Ground-state conditions on ⟨ZZ⟩ for the transverse-field Ising antiferromagnet on the bilayer checkerboard lattice, J = (1, 1, 1), h = 2

Spins 1/2 with Pauli matrices X, Y, Z sit on the infinite bilayer checkerboard lattice. Its 2D cell has four sites (A1 to A4), and A2(−1,0) is A2 shifted by (−1,0) cells. Each cell's 14 bonds form three symmetry classes:
class 1, J₁ = 1: A1–A2, A1–A2(−1,0), A1–A2(0,1), A1–A2(−1,1), A3–A4, A3–A4(1,0), A3–A4(0,−1), A3–A4(1,−1) (in a layer, making separate nets)
class 2, J₂ = 1: A1–A1(0,1), A2–A2(1,0), A3–A3(1,0), A4–A4(0,1) (in a layer, making chains)
class 3, J₃ = 1: A1–A4, A2–A3 (rungs, making dimers)
H = Σ J ZᵢZⱼ − h Σ Xᵢ counts each bond once, with h = 2. Bound z₂, the mean of ⟨ZZ⟩ over the class-2 bonds, from both sides, for every periodic state that has the least energy per site, e.

Bounds and ranges are rounded outwards (lower ends down, upper ends up). Widths and percentages come from the printed numbers.

Let z₁, z₂, z₃ be the means of ⟨ZZ⟩ over each class and x that of ⟨X⟩ over the sites. Then e = 2z₁ + z₂ + 0.5 z₃ − 2x. A ground state is stationary, ⟨[H, O]⟩ = 0 for any local O. It is also stable, ⟨P†[H, P]⟩ ≥ 0, as no local operator P can lower its energy (Bratteli–Kishimoto–Robinson). Both conditions are linear in the state, so they survive averaging over symmetries.

Call A1 site 0 and its neighbours A2, A2(−1,0), A2(0,1), A2(−1,1), A1(0,1), A1(0,−1), A4 sites 1 to 7. Then
  [H, Z₀]/2i = 2Y₀
  [H, Y₀]/2i = −2Z₀ − X₀Z₁ − X₀Z₂ − X₀Z₃ − X₀Z₄ − X₀Z₅ − X₀Z₆ − X₀Z₇
For P = aZ₀ + ibY₀, stability reads a²(2x) + 2ab(2) + b²(2x − 4z₁ − 2z₂ − z₃) ≥ 0 for all real a and b. So x > 0 and, since |⟨ZZ⟩| ≤ 1, the determinant gives 2x² + 7x ≥ 2. That alone proves x ≥ 0.265.
Stationarity of Y₀Z₁, with equivalent strings merged, is
  −x + 2⟨Y₀Y₁⟩ − 2z₁ − ⟨X₀Z₁Z₂⟩ − ⟨X₀Z₁Z₃⟩ − ⟨X₀Z₁Z₄⟩ − ⟨X₀Z₁Z₅⟩ − ⟨X₀Z₁Z₆⟩ − ⟨X₀Z₁Z₇⟩ = 0.

Any state bounds e from above. These repeat a unit along the given cell vectors, perhaps with commuting or disjoint gates on top, so that interval arithmetic can evaluate them on the infinite lattice.
optimized unit | repeated by | e ≤
four unentangled spins | (1,0) (0,1) | −2.1666
four spins with 14 commuting gates exp(−iθSᶻSᶻ), one a bond, in local axes | (1,0) (0,1) | −2.2845
one 16-site cluster | (2,0) (1,−2) | −2.2521
one 16-site cluster joined by four 4-site gates | (2,0) (0,2) | −2.3220

The matrix ⟨P†Q⟩ over any list of operators is positive semidefinite in every state. A ground state averaged over symmetries keeps its energy, so entries can be equated under translations and 16 point operations, and many vanish or coincide by spin symmetries and time reversal. Optimizing over the remaining entries, or moments, is a semidefinite program, whose dual certificate is verified in interval arithmetic. The list is centred on A1, with 1 included, and reach is the sum of an operator's sites' distances from the centre, in bonds. This positivity uses X, Y, Z to reach 3 (210); H's own bond strings to reach 3 (43); other Pauli strings on bonds to reach 2 (104). Stability uses X, Y, Z to reach 1 (24); bond strings to reach 1 (63). The equations come from those short products O of two listed operators whose commutator needs no new moment. Each row minimizes and maximizes z₂, and also e where no trial energy is assumed.
row | constraints | moments | equations | z₂ | width, of the possible 2 | e | seconds for z₂
1 | positivity, and e at most the unentangled state's | 1269 | 0 | −0.769 to 0.715 | 74% | ≥ −2.3625 | 4
2 | positivity, and e at most the best trial state's | 1269 | 0 | −0.455 to 0.209 | 33% | ≥ −2.3625 | 4
3 | positivity and stationarity, with no trial state | 1269 | 26 | −0.811 to 0.927 | 87% | −2.3623 to 3.7881 | 4
4 | row 3, and stability for P on one site | 1269 | 26 | −0.590 to 0.524 | 56% | −2.3623 to −2.0188 | 5
5 | row 3, and stability for sums of one-site operators | 1269 | 26 | −0.558 to 0.445 | 50% | −2.3623 to −2.1636 | 5
6 | row 5, with bond strings in those sums | 1426 | 53 | −0.435 to 0.273 | 35% | −2.3613 to −2.2728 | 6
7 | row 6 without stationarity | 1426 | 0 | −0.489 to 0.335 | 41% | −2.3625 to −2.2586 | 7
8 | row 6, and e at most the best trial state's | 1426 | 53 | −0.382 to 0.167 | 27% | ≥ −2.3613 | 7
9 | row 8 with longer lists | 3457 | 224 | −0.378 to 0.165 | 27% | ≥ −2.3601 | 62

Row 9 takes H's own bond strings to reach 6 (191) for positivity and X, Y, Z to reach 2 (90) for stability. The trial energy alone (row 2) leaves a window of 0.664, stability and stationarity alone (row 6) leave 0.708, and together (row 8) they leave 0.549. With no wavefunction at all, the conditions prove e ≤ −2.2728, which beats the unentangled state but not the best one.

The rows' certificates aren't printed. Row 9 gives the best lower bound on e, and a trial state the best upper one. So −2.3601 ≤ e ≤ −2.3220, which is 0.1554 to 0.1935 below the unentangled state's −2.1666.
The result is −0.378 ≤ z₂ ≤ 0.165, from row 9. The unentangled state has 0.556, which is ruled out, and the best trial state has −0.123. Row 8 also bounds other symmetry-averaged means:
mean | proved range
z₁ | −0.350 to −0.070
z₃ | −0.476 to −0.255
x | 0.762 to 0.888
ZZ on A1–A1(1,0) (2 steps apart) | −0.251 to 0.332
ZZ on A1–A3 (2 steps apart) | 0.006 to 0.310
ZZ on A1–A4(1,0) (3 steps apart) | −0.322 to 0.263

At other fields, row 6 needs no trial state to give:
h | z₂ | e | width of e's range, relative to its lower end
0.5 | −0.972 to 0.972 | −1.5440 to −0.7912 | 49%
1 | −0.879 to 0.870 | −1.6965 to −1.3178 | 22%
1.5 | −0.697 to 0.646 | −1.9798 to −1.8007 | 9.0%
2.5 | −0.242 to 0.021 | −2.7920 to −2.7451 | 1.7%
3 | −0.160 to −0.055 | −3.2465 to −3.2201 | 0.81%
4 | −0.104 to −0.079 | −4.1895 to −4.1790 | 0.25%